Bosons with three-body repulsion on the diamond lattice at filling 1/2

Each site of the infinite diamond lattice holds any number of bosons, n = b†b. A site has 4 neighbours.
H = −Σ_⟨ij⟩ K_ij + Σ u_i, with K_ij = b_i†b_j + h.c. and u = −5n(n − 1) + 10n(n − 1)(n − 2).
Bound e, the lowest energy per site at mean density ⟨n⟩ = 1/2.

Bounds and percentage ranges are rounded outwards (lower ends down, upper ends up). Gaps and other percentages come from the printed numbers.

Anderson's bound writes H as a sum of overlapping cluster Hamiltonians h, each at least its lowest level. A chemical potential handles the density: replacing u by v = u + 7.22n shifts e by 3.61. Each h conserves N = Σ n, so small N can be diagonalized (levels at or near the minimum are rounded down, to certified floors). For the tail of large N, h is bounded by a sum of one-site floors, since ±K_ij ≤ n_i + n_j.
A bond has h = −K₁₂ + ¼(v₁ + v₂). On |1, 1⟩, |2, 0⟩ (symmetrized) it is [3.61, −2; −2, 1.11]. For N = 0…4 the lowest levels are 0, 0.805, 0.002, 0.67, 1.319. For whole n the floor is 2.5n³ − 8.75n² + 7.055n ≥ 10n − 20.89 on each end, so h ≥ 10N − 41.78, which is at least 8.22 from N = 5 on. So e ≥ −3.61 + 2 × 0 ≥ −3.610.

For the star of bonds around a site, let h be 0.58u + 3.59n at the centre, plus the mean of 0.42u + 2.85n − 2K over its 4 neighbours. For N = 0…3 the lowest levels are 0, 0.399, 0.065, 0.137, and none is below 0.002 from there to N = 11. For whole n the floor is 5.8n³ − 20.3n² + 16.09n ≥ 5n − 12.62 on the centre and 1.05n³ − 3.675n² + 2.8375n ≥ 5n − 11.2125 on each of 4 tips, so h ≥ 5N − 57.47, which is at least 2.53 from N = 12 on. The stars add up to H with u replaced by u + 6.44n, so e ≥ −3.22 + 0 ≥ −3.220.

Trial states bound e from above. The best Gutzwiller product of one-site states that was found without phase separation has probabilities P(0), P(1), … ≈ 0.657, 0.188, 0.154, 0.001, <0.001, … with |⟨b⟩| = 0.61. From its unrounded amplitudes, on-site energy −1.512 and hopping −1.51 give e ≤ −3.022. Products of clusters of 2 sites, holding 1/4 of the bonds, give −3.031. Those of 4 sites, holding 3/8 of the bonds, give −3.036. Gathering everything into a cluster product of density 1, with the rest empty, gives 1/2 × (−6.197), or e ≤ −3.098.

In the table, a cluster's bonds first have equal weights within a class, each with its share of its ends. Then each u, n and bond gets its own weight. The chemical potential is optimized for every entry. Sectors up to the listed N are certified one by one, on symmetric states, which hold the lowest level by Perron–Frobenius. A double star is a bond and every bond that touches it. Gaps from the reweighted bounds to −3.098 are relative to T = 1.42, the size of the hopping energy in the phase-separated state.
clusters | sites | N ≤ | states in the largest sector | e ≥ (equal) | e ≥ (reweighted) | gap | seconds
bonds | 2 | 24 | 13 | −3.609 | −3.609 | 36% | 0.06
stars | 5 | 13 | 194 | −3.225 | −3.219 | 8.5% | 0.2
hexagons | 6 | 15 | 1353 | −3.228 | −3.228 | 9.2% | 0.3
double stars | 8 | 19 | 20449 | −3.190 | −3.175 | 5.4% | 12

Once averaged over the lattice's symmetries, a state has the same ⟨n⟩, ⟨u⟩ and ⟨K⟩ throughout each class, and reweighting exploits that. The optimum of the equally weighted double stars has these uncertified averages:
part | averages | its best share of the class's u or K
α: 2 sites of degree 4 | ⟨n⟩ = 0.46, ⟨u⟩ = −1.51 | 0.65
β: 6 sites of degree 1 | ⟨n⟩ = 0.56, ⟨u⟩ = −2.02 | 0.35
1 bond α–α | ⟨K⟩ = 0.63 | 0.28
6 bonds α–β | ⟨K⟩ = 0.75 | 0.72
After reweighting, ⟨u⟩ = −1.70 on sites and ⟨K⟩ = 0.74 on bonds. Leaving the weights of n, of u or of the bonds unoptimized gives −3.181, −3.180 or −3.185. With all weights free, also making equivalent sites agree on every P(n) up to n = 4 adds nothing visible. At the reweighted optimum (−3.175) the 8-site cluster has N = 0, 6 and 8 with weights 0.48, 0.10 and 0.42. Thus −3.175 ≤ e ≤ −3.098, and the Gutzwiller bound is too high by 5.3% to 11% of T.

With the hopping scaled by s, using reweighted stars:
s | e ≥ | Gutzwiller e ≤ | its largest |⟨b⟩|
1/4 | −2.530 | −2.499 | 0
1/2 | −2.643 | −2.500 | 0.15
3/4 | −2.880 | −2.683 | 0.54
5/4 | −3.615 | −3.422 | 0.65
3/2 | −4.043 | −3.853 | 0.66
2 | −4.944 | −4.759 | 0.68
As e is concave in s, the true hopping energy at s = 1 is at least (−4.944 + 3.098)/1 = −1.846 and at most (−3.098 + 2.643)/0.5 = −0.91.